The total spin of the ground state of a Heisenberg magnet on a triangle with three tails

Site i has spin sᵢ and spin vector Sᵢ (ħ = 1). How large can the total spin of a ground state be, and how much does a larger spin cost?
  (a) H = 2S₁·S₂ + 2S₁·S₃ + S₁·S₄ + 2S₂·S₃ + S₂·S₅ + S₃·S₆, with all spins 1/2
  (b) H = 3S₁·S₂ + 3S₁·S₃ + S₁·S₄ + 3S₂·S₃ + S₂·S₅ + S₃·S₆, with all spins 1/2

Bounds are rounded outwards (lower ones down, upper ones up). Percentages come from the rounded numbers as printed.

(a) First take 3a + 4b + 3c + 3d, where a = (1,2)(3,6)(4,5), b = (1,4)(2,5)(3,6), c = (1,3)(2,5)(4,6), d = (1,4)(2,3)(5,6) are products of singlets (↑↓ − ↓↑)/√2. Between two of them, Sᵢ·Sⱼ is −3/4 or 3/4 times the overlap if their bonds link i to j in an odd or even number of steps, and otherwise 0. So
  ⟨a|H|a⟩ = (3/4)(−2 − 1) = −9/4
  ⟨a|b⟩ = 1/2, ⟨a|H|b⟩ = (3/8)(−2 − 1 − 1 − 1) = −15/8
  ⟨a|c⟩ = 1/4, ⟨a|H|c⟩ = (3/16)(−2 − 2 − 1 + 2 − 1 − 1) = −15/16
  ⟨a|d⟩ = 1/4, ⟨a|H|d⟩ = (3/16)(−2 + 2 − 1 − 2 − 1 − 1) = −15/16
  ⟨b|H|b⟩ = (3/4)(−1 − 1 − 1) = −9/4
  ⟨b|c⟩ = 1/2, ⟨b|H|c⟩ = (3/8)(−2 − 1 − 1 − 1) = −15/8
  ⟨b|d⟩ = 1/2, ⟨b|H|d⟩ = (3/8)(−1 − 2 − 1 − 1) = −15/8
  ⟨c|H|c⟩ = (3/4)(−2 − 1) = −9/4
  ⟨c|d⟩ = 1/4, ⟨c|H|d⟩ = (3/16)(2 − 2 − 1 − 2 − 1 − 1) = −15/16
  ⟨d|H|d⟩ = (3/4)(−1 − 2) = −9/4
and ⟨H⟩ = [9·(−9/4) + 24·(−15/8) + 18·(−15/16) + 18·(−15/16) + 16·(−9/4) + 24·(−15/8) + 24·(−15/8) + 9·(−9/4) + 18·(−15/16) + 9·(−9/4)]/[9 + 24·(1/2) + 18·(1/4) + 18·(1/4) + 16 + 24·(1/2) + 24·(1/2) + 9 + 18·(1/4) + 9] = −2259/740 ≤ −3.0527.

Over all pairs of a group with total spin S, Σ Sᵢ·Sⱼ = [S(S+1) − Σ sᵢ(sᵢ+1)]/2. Two groups of sites whose spins add up to p and q have, at total spin S, a scalar product of at least [S(S+1) − p(p+1) − q(q+1)]/2. When a block's field μ equals one of its allowed values of S, S(S+1)/2 − μS is least there. A multiplet of spin 1 or more has a member with Σᵢ Sᵢᶻ ≥ 1. On it, write H as the sum of the left sides in
  S₁·S₄ − (S₁ + S₄)ᶻ ≥ (2 − 2·(3/4))/2 − 1 = −3/4
  S₂·S₅ − (S₂ + S₅)ᶻ ≥ −3/4
  S₃·S₆ − (S₃ + S₆)ᶻ ≥ −3/4
  2[S₁·S₂ + S₁·S₃ + S₂·S₃] ≥ 2(3/4 − 3·(3/4))/2 = −3/2
  Σᵢ Sᵢᶻ ≥ 1
The shared terms add up: −1 + 1 = 0 for S₁ᶻ, S₄ᶻ, S₂ᶻ, S₅ᶻ, S₃ᶻ, S₆ᶻ. So its energy is at least −11/4 = −2.75.

Every ground state therefore has spin 0, and reaching spin 1 costs at least −11/4 + 2259/740 = 56/185 ≥ 0.3027. Numerically (uncertified) the two energies are −3.053 and −2.457, so that is 51% of the true cost.

(b) First take a + b + c + d, where a = (1,2)(3,6)(4,5), b = (1,4)(2,5)(3,6), c = (1,3)(2,5)(4,6), d = (1,4)(2,3)(5,6). So
  ⟨a|H|a⟩ = (3/4)(−3 − 1) = −3
  ⟨a|b⟩ = 1/2, ⟨a|H|b⟩ = (3/8)(−3 − 1 − 1 − 1) = −9/4
  ⟨a|c⟩ = 1/4, ⟨a|H|c⟩ = (3/16)(−3 − 3 − 1 + 3 − 1 − 1) = −9/8
  ⟨a|d⟩ = 1/4, ⟨a|H|d⟩ = (3/16)(−3 + 3 − 1 − 3 − 1 − 1) = −9/8
  ⟨b|H|b⟩ = (3/4)(−1 − 1 − 1) = −9/4
  ⟨b|c⟩ = 1/2, ⟨b|H|c⟩ = (3/8)(−3 − 1 − 1 − 1) = −9/4
  ⟨b|d⟩ = 1/2, ⟨b|H|d⟩ = (3/8)(−1 − 3 − 1 − 1) = −9/4
  ⟨c|H|c⟩ = (3/4)(−3 − 1) = −3
  ⟨c|d⟩ = 1/4, ⟨c|H|d⟩ = (3/16)(3 − 3 − 1 − 3 − 1 − 1) = −9/8
  ⟨d|H|d⟩ = (3/4)(−1 − 3) = −3
and ⟨H⟩ = [−3 + 2·(−9/4) + 2·(−9/8) + 2·(−9/8) − 9/4 + 2·(−9/4) + 2·(−9/4) − 3 + 2·(−9/8) − 3]/[1 + 2·(1/2) + 2·(1/4) + 2·(1/4) + 1 + 2·(1/2) + 2·(1/2) + 1 + 2·(1/4) + 1] = −63/17 ≤ −3.7058.

A multiplet of spin 1 or more has a member with Σᵢ Sᵢᶻ ≥ 1. On it, write H as the sum of the left sides in
  S₁·S₄ − (S₁ + S₄)ᶻ ≥ −3/4
  S₂·S₅ − (S₂ + S₅)ᶻ ≥ −3/4
  S₃·S₆ − (S₃ + S₆)ᶻ ≥ −3/4
  3[S₁·S₂ + S₁·S₃ + S₂·S₃] ≥ 3(3/4 − 3·(3/4))/2 = −9/4
  Σᵢ Sᵢᶻ ≥ 1
Here −1 + 1 = 0 for S₁ᶻ, S₄ᶻ, S₂ᶻ, S₅ᶻ, S₃ᶻ, S₆ᶻ. So its energy is at least −7/2 = −3.5.

Every ground state therefore has spin 0, and reaching spin 1 costs at least −7/2 + 63/17 = 7/34 ≥ 0.2058. Numerically the two energies are −3.712 and −3.183, so that is 39% of the true cost.